Ground state of 34 particles with the Yukawa repulsion exp(−r)/r in a 2D harmonic trap

34 identical classical particles move in 2 dimensions, each with the energy U = ρ²/2 at distance ρ from the centre. Each of the 561 pairs adds v = exp(−r)/r, with r the straight-line distance. Enclose the lowest energy E₀ over all configurations.

Bounds are rounded outwards (lower ones down, upper ones up). Gaps come from the printed bounds.

The tangent in r² at r = 2.27 gives v ≥ 0.11992 − 0.014441r² (rounded outwards). As Σ_pairs r² ≤ 34 Σρ², each particle is left with U − 0.490994ρ² ≥ 0, and E₀ ≥ 67.2. A regular 34-gon at ρ = 2.21 has the distances 0.408, 0.812, 1.21, 1.597, 1.97, 2.327, 2.664, 2.978, 3.266, 3.527, 3.758, 3.957, 4.122, 4.251, 4.345, 4.401, 4.42. Unrounded, they give v = 1.63, 0.547, 0.247, 0.127, 0.0708, 0.0419, 0.0262, 0.0171, 0.0117, 0.00833, 0.00621, 0.00483, 0.00394, 0.00335, 0.00299, 0.00279, 0.00272, with U = 2.4421, so E₀ ≤ 176.7.

The best of 600 numerical descents (3 mirror lines), with its particles grouped by ρ, and with distances and energies from the unrounded positions:
particles | ρ | azimuths φ (°) | nearest r | ΣU | Σv within
1 | 0 | – | 0.838 | 0 | 0
6 | 0.84 to 0.85 | 36 96 156 216 276 336 | 0.84 | 2.128 | 4.356
12 | 1.54 to 1.72 | 7 36 66 96 127 156 186 216 247 276 306 336 | 0.85 | 15.834 | 8.478
15 | 2.44 to 2.57 | 0 23 49 73 96 120 143 169 193 216 240 263 289 313 336 | 0.88 to 0.93 | 46.761 | 6.537
Pairs between rows add 3.069 (1 with 2), 1.475 (1 with 3), 0.496 (1 with 4), 12.509 (2 with 3), 3.885 (2 with 4), 15.137 (3 with 4). The total, verified and rounded up, gives E₀ ≤ 120.67.

Let K(x, x′) = Σ_m K_m(ρ, ρ′) cos m(φ − φ′). If each K_m is a positive semidefinite form in a few functions of ρ, then Σ_ij K, with i = j included, is a sum of squares. Subtracting it and sharing the one-body terms among the pairs gives E₀ ≥ 561 min [v − 2K(x, x′) + W(x) + W(x′)] with W = [U − K(x, x)]/33. With functions adapted to the trial configuration above, a semidefinite program picks K at sampled positions, and the minimum is then bounded rigorously on small cells, and far out by the growth of U. Its dual, the relaxed optimum, is a pair distribution that no configuration need have. The table gives its (uncertified) particle count and mean ρ in zones cut midway between the rows above. Gaps are relative to 34a|v′(a)| = 31.6, with a = 0.851 the median nearest distance.
functions for m = 0, 1, … | relaxed optimum | lower bound | gap | seconds
4 2 2 2 1 1 | 0.05 at 0.12, 8.71 at 0.68, 19.63 at 1.89, 5.61 at 2.55 | 101.7 | 60% | 5.1
5 3 3 3 2 2 1 1 1 | 0.23 at 0.27, 6.57 at 0.74, 10.52 at 1.57, 16.68 at 2.32 | 112.47 | 26% | 6.3
7 5 5 4 4 3 3 3 2 2 1 1 1 | 0.9 at 0.28, 4.57 at 0.75, 12.65 at 1.51, 15.88 at 2.44 | 119.27 | 4.4% | 8.3
9 8 7 7 6 6 5 5 4 4 3 3 3 2 2 2 1 1 1 | 1.04 at 0.05, 6.5 at 0.88, 11.41 at 1.64, 15.05 at 2.49 | 120.43 | 0.76% | 27
11 9 9 8 8 8 7 7 6 6 5 5 4 4 4 3 3 3 2 2 2 1 1 1 1 | 1.01 at 0.03, 6.17 at 0.85, 11.7 at 1.63, 15.12 at 2.49 | 120.47 | 0.63% | 38

A harmonic costs nothing on a thin ring where its own sum vanishes. On the trial's largest row, the unrounded angles give Σ_ij cos m(φ − φ′) = 0, 0, 0.1, 0, 0, 0.19, 0, 0, 0.4, 0, 0, 1.25, 0, 0 for m = 1 to 14. Most of the best kernel's gap of 0.20 is lost in passing from sampled positions to whole cells.

The number n of particles with ρ < 0.4375 is 1 in the trial and 1.01 in the best kernel's relaxed optimum. Once n is fixed, pairs with two, one or no particles there can have separate minima. For n = 1 a new kernel gives 33 × 0.21473 + 528 × 0.21475 ≥ 120.47. One more kernel is made for n = 0 and one for n = 2 to 34 together (132 s in all), and each n takes the best bound from any kernel, the earlier ones included:
n | E, at least
0 | 120.56
1 | 120.47
2 | 120.53
3 | 120.61
4 to 34 | 120.69
Bounds above 120.67 rule out all but n = 0 to 3 for a ground state. In all, 120.47 ≤ E₀ ≤ 120.67, a gap of 0.63% against the tangent's 169%.